The vertical singlet–triplet gap of pyrimidinium, by partitioning

Pyrimidinium, C₄H₅N₂⁺, is the planar ring NH–CH–N–CH–CH–CH, numbered 1 to 6 in that order. The ring atoms lie on a circle in the yz plane, with z pointing from its centre to N1 and numbers increasing from +z towards +y, and outside bonds are radial. It has N1–C2 = 1.35, C2–N3 = 1.31, N3–C4 = 1.34, C4–C5 = 1.41, C5–C6 = 1.39, C6–N1 = 1.35, N–H = 1.01 and C–H = 1.09 Å. Ĥ is the Coulomb Hamiltonian of 6 π electrons (36 more are frozen) in 6 orbitals: π₁² π₂² π₃² of Hartree–Fock (RHF) in cc-pVDZ, and the 3 virtual π combinations closest to the STO-3G space. Its rounded integrals define a finite-basis problem, not the continuum one. Energies are in mEh, with totals counted from E(RHF) = −263.070 Eh. The Fock levels are π₁ −823 (46% on N1), π₂ −659 (41% on N3), π₃ −588 (43% on C5), π₄ −62 (39% on C4), π₅ −4 (32% on C2) and π₆ 200 (25% on C4). Percentages are uncertified weights of orbitals on atoms and, below, of vectors in excitations i → a of the RHF determinant (only the largest are listed). The active orbitals are then relaxed to minimize the mean energy of the two states below (CASSCF), and keep their names.

Bound G = E(triplet) − E(singlet) between the lowest states of each spin in these orbitals (labels in Cs), from growing sets of perturbatively selected configurations. Bounds are rounded outwards. Widths are taken from the printed bounds; other table entries, intermediate steps and diagnostics use unrounded values.

As an exception, the bounds on G come from the printed bounds on the two energies. The Ritz bound U is rounded up.

Each set starts from the heaviest configuration in its spin's lowest state, as found by an untimed diagonalization. The kept configurations give a Ritz bound U, with residual r. Replacing Ĥ's block among the others by anything smaller gives a lower bound, as a small Schur complement. Two choices are a flat floor q, and a scaled diagonal U + κ(D − U), with D each configuration's mean energy. The best q and κ are found from that whole block, and proved by Cholesky factorizations. For small r, the scaled bound is usually about U − e₂/κ, where e₂ = Σr²/(D − U) is the second-order correction.

The singlet (175 ¹A′ states) starts from RHF's occupations. Its largest second-order terms are 12.6 (π₂ π₃ → π₄ π₅), 8.50 (π₃² → π₅²) and 7.43 (π₂² → π₄²). With a residual norm of 233.33 and q = 138, the flat bound is 70.95 − √(67.05² + 233.33²) ≈ −171.9.
kept | ms | U | ‖r‖ | q | flat bound | e₂ | κ | scaled bound | state that limits κ
1 | 15 | 3.9 | 233 | 138 | −171.9 | 66.8 | 0.26 | −144.6 | 33% π₃ → π₄
3 | 10 | −7.4 | 215 | 140 | −164.3 | 52.1 | 0.28 | −132.1 | 33% π₃ → π₄
9 | 11 | −32.2 | 173 | 141 | −155.3 | 28.9 | 0.31 | −115.9 | 32% π₃ → π₄
21 | 10 | −50.3 | 131 | 173 | −129.9 | 14.8 | 0.40 | −90.7 | 39% π₃ → π₄
44 | 10 | −63.2 | 80.1 | 209 | −95.5 | 4.79 | 0.50 | −74.8 | 37% π₃ → π₄
79 | 16 | −67.7 | 49.2 | 520 | −72.9 | 1.53 | 0.66 | −70.4 | 11% π₁² π₃ → π₄ π₅²
With 44 kept, the scaled bound is 5.3 under the uncertified −69.524, and the flat one 26. Plain U − e₂ is no bound: with 1 kept it gives −62.9, above that −69.524.

The triplet (189 ³A′ states) starts from π₃ → π₅. Left outside is a state that is 57% π₃ → π₄, too low for a useful κ. With a residual norm of 232.25 and q = 111, the flat bound is 160.79 − √(49.79² + 232.25²) ≈ −76.8.
kept | ms | U | ‖r‖ | q | flat bound | e₂ | κ | scaled bound | state that limits κ
1 | 6 | 210.6 | 232 | 111 | −76.8 | – | – | – | 57% π₃ → π₄
3 | 6 | 187.3 | 204 | 137 | −74.7 | – | – | – | 82% π₂ → π₄
10 | 11 | 170.1 | 202 | 259 | −28.3 | 60.1 | 0.22 | −2.8 | 19% π₁ → π₄
23 | 12 | 138.9 | 186 | 308 | 4.0 | 36.8 | 0.40 | 54.5 | 42% π₁ → π₄
48 | 14 | 109.8 | 134 | 425 | 51.1 | 16.1 | 0.47 | 72.9 | 9.7% π₂ π₃ → π₄²
85 | 17 | 97.0 | 86.4 | 456 | 69.2 | 5.73 | 0.58 | 85.3 | 12% π₂ π₃ → π₄²
With 48 kept, the scaled bound is 17 under the uncertified 90.197, and the flat one 39. Plain U − e₂ is no bound: with 10 kept it gives 110.0, above that 90.197. Ignoring the signs outside the kept 48, as Gershgorin's discs do, would cut κ from 0.47 to −0.36.

Row by row, with the better lower bound, G lies in [−80.7, 355.2], [−67.3, 319.4], [29.4, 286.0], [104.8, 229.6], [136.1, 184.6] and [153.0, 167.4]. The last is [4.16, 4.56] eV, with a width of 9.0% of the uncertified |G| = 159.7 mEh. In this space the singlet is lower, as row 3 is the first to show.